Electron capture from He⁺ (n = 2) into V²²⁺ (n = 14)

An electron in ℝ³ has H = −½Δ − 23/r_A − 2/r_B in atomic units, with A and B fixed R apart. In ξ = (r_A+r_B)/R and η = (r_B−r_A)/R, the level 14qσ of VHe²⁴⁺ has axial angular momentum m = 0, one node in ξ and 12 nodes in η, and 15rσ has one more in η (the names are those of the united atom). How close do their energies E come for 19 ≤ R ≤ 25?

Bounds are rounded outwards (lower ones down, upper ones up). Percentages and the tables' bounds on the gap come from the printed numbers.

A's n = 14 parabolic state with n₁ = 1, n₂ = 12 has E ≈ −1.349 − 2/R − 462/(23R²) − 196.7/R³, and B's n = 2 state with n₂ = 0 has E ≈ −1/2 − 23/R + 69/(2R²) − 69/(2R³). To order 1/R these uncertified curves meet at 21/(333/392) = 24.7, and with all their terms at 21.3. Their combinations have 12 + 0 = 12 or 13 nodes in η.

With E = −2p²/R², 2r_Ar_B(H−E) is the sum of X = −∂(ξ²−1)∂ + p²(ξ²−1) − 25Rξ on ξ > 1 and Y = −∂(1−η²)∂ + p²(1−η²) − 21Rη on |η| < 1. Both levels use X's second eigenvalue α, with Y's 13th or 14th β. Those never coincide, so 14qσ and 15rσ can't cross. As α + β grows with p and vanishes at a level, the level is above a trial energy exactly when α + β > 0 there. On Laguerre and Legendre series, X and Y are diagonal plus a sum of squares. Dropping the squares beyond a cut gives exact floors under α and β, and zeroing the coefficients beyond it gives ceilings.
At R = 21.05 and p = 18.4, 14qσ has α ≤ −461.5 and β ≤ 460.7, so α + β ≤ −0.8, and 15rσ has α ≥ −461.6 and β ≥ 461.8, so α + β ≥ 0.2. In Y, 338.6(1−η²) − 442.1η crests at η = −0.65 with the value 482.9, 22.2 above 14qσ's β ≈ 460.7, so the electron has to tunnel from B to A.

At 21.05, cuts at N Laguerre and L Legendre terms give:
N | L | 14qσ | 15rσ | apart by at least | time
3 | 21 | [−4.73, −1.37] | [−4.04, −1.25] | overlap | 20 ms
3 | 24 | [−3.19, −1.49] | [−2.60, −1.36] | overlap | 40 ms
4 | 27 | [−2.22, −1.52] | [−1.98, −1.45] | overlap | 30 ms
4 | 30 | [−1.607, −1.528] | [−1.592, −1.509] | overlap | 30 ms
5 | 33 | [−1.5369, −1.5326] | [−1.5287, −1.5249] | 0.0039 | 50 ms
6 | 36 | [−1.53335, −1.53327] | [−1.52571, −1.52563] | 0.00756 | 50 ms

From 19 to 25 the two trade places. The last column has each one's probability (uncertified) of being on B's side of the crest in Y's potential.
R | 14qσ | 15rσ | gap ≤ | on B
19 | [−1.637, −1.636] | [−1.571, −1.570] | 0.067 | 0.94, 0.07
20.5 | [−1.557, −1.556] | [−1.539, −1.538] | 0.019 | 0.89, 0.10
20.9 | [−1.5387, −1.5386] | [−1.5299, −1.5298] | 0.0089 | 0.67, 0.33
21.05 | [−1.533286, −1.533285] | [−1.525647, −1.525646] | 0.00764 | 0.40, 0.59
21.2 | [−1.5293, −1.5292] | [−1.5203, −1.5202] | 0.0091 | 0.17, 0.82
21.5 | [−1.524, −1.523] | [−1.508, −1.507] | 0.017 | 0.03, 0.96
25 | [−1.49, −1.48] | [−1.38, −1.37] | 0.12 | <0.01, >0.99

A table says nothing between its rows, but the product RE falls as R grows, by the virial theorem. So on a stretch [x, y] the gap is at least (y × 15rσ's floor at y − x × 14qσ's ceiling at x)/y. For instance,
on [23.4, 25], (23.4×1.49 − 25×1.38)/25 ≥ 0.0146;
on [22.44, 23.4], (22.44×1.509 − 23.4×1.43)/23.4 ≥ 0.0170;
on [21.9, 22.44], (21.9×1.517 − 22.44×1.468)/22.44 ≥ 0.0124;
on [21.078, 21.131], (21.078×1.5324 − 21.131×1.5229)/21.131 ≥ 0.00565;
on [21.028, 21.078], (21.028×1.5339 − 21.078×1.5248)/21.078 ≥ 0.00546;
on [20.975, 21.028], (20.975×1.5358 − 21.028×1.5264)/21.028 ≥ 0.00552;
on [19.32, 20.08], (19.32×1.618 − 20.08×1.547)/20.08 ≥ 0.00976;
on [19, 19.32], (19×1.636 − 19.32×1.563)/19.32 ≥ 0.0459.
18 stretches prove a gap of at least 0.00500, 32 stretches (1.6 s) prove 0.00700, and 63 stretches (3.0 s) prove 0.00750. So the least gap is in [0.00750, 0.00764], which fixes it to 1.9%; its top end is 1.5% of He⁺'s n = 2 binding energy.

The slopes of the two series differ by 21/R² − 109/R³ − 487/R⁴ = 0.0331 at R = 21.1. With that, Landau–Zener theory (no bound) gives even odds of capture in one passage at the radial speed π(0.00764)²/(2 ln 2 × 0.0331) = 0.0040.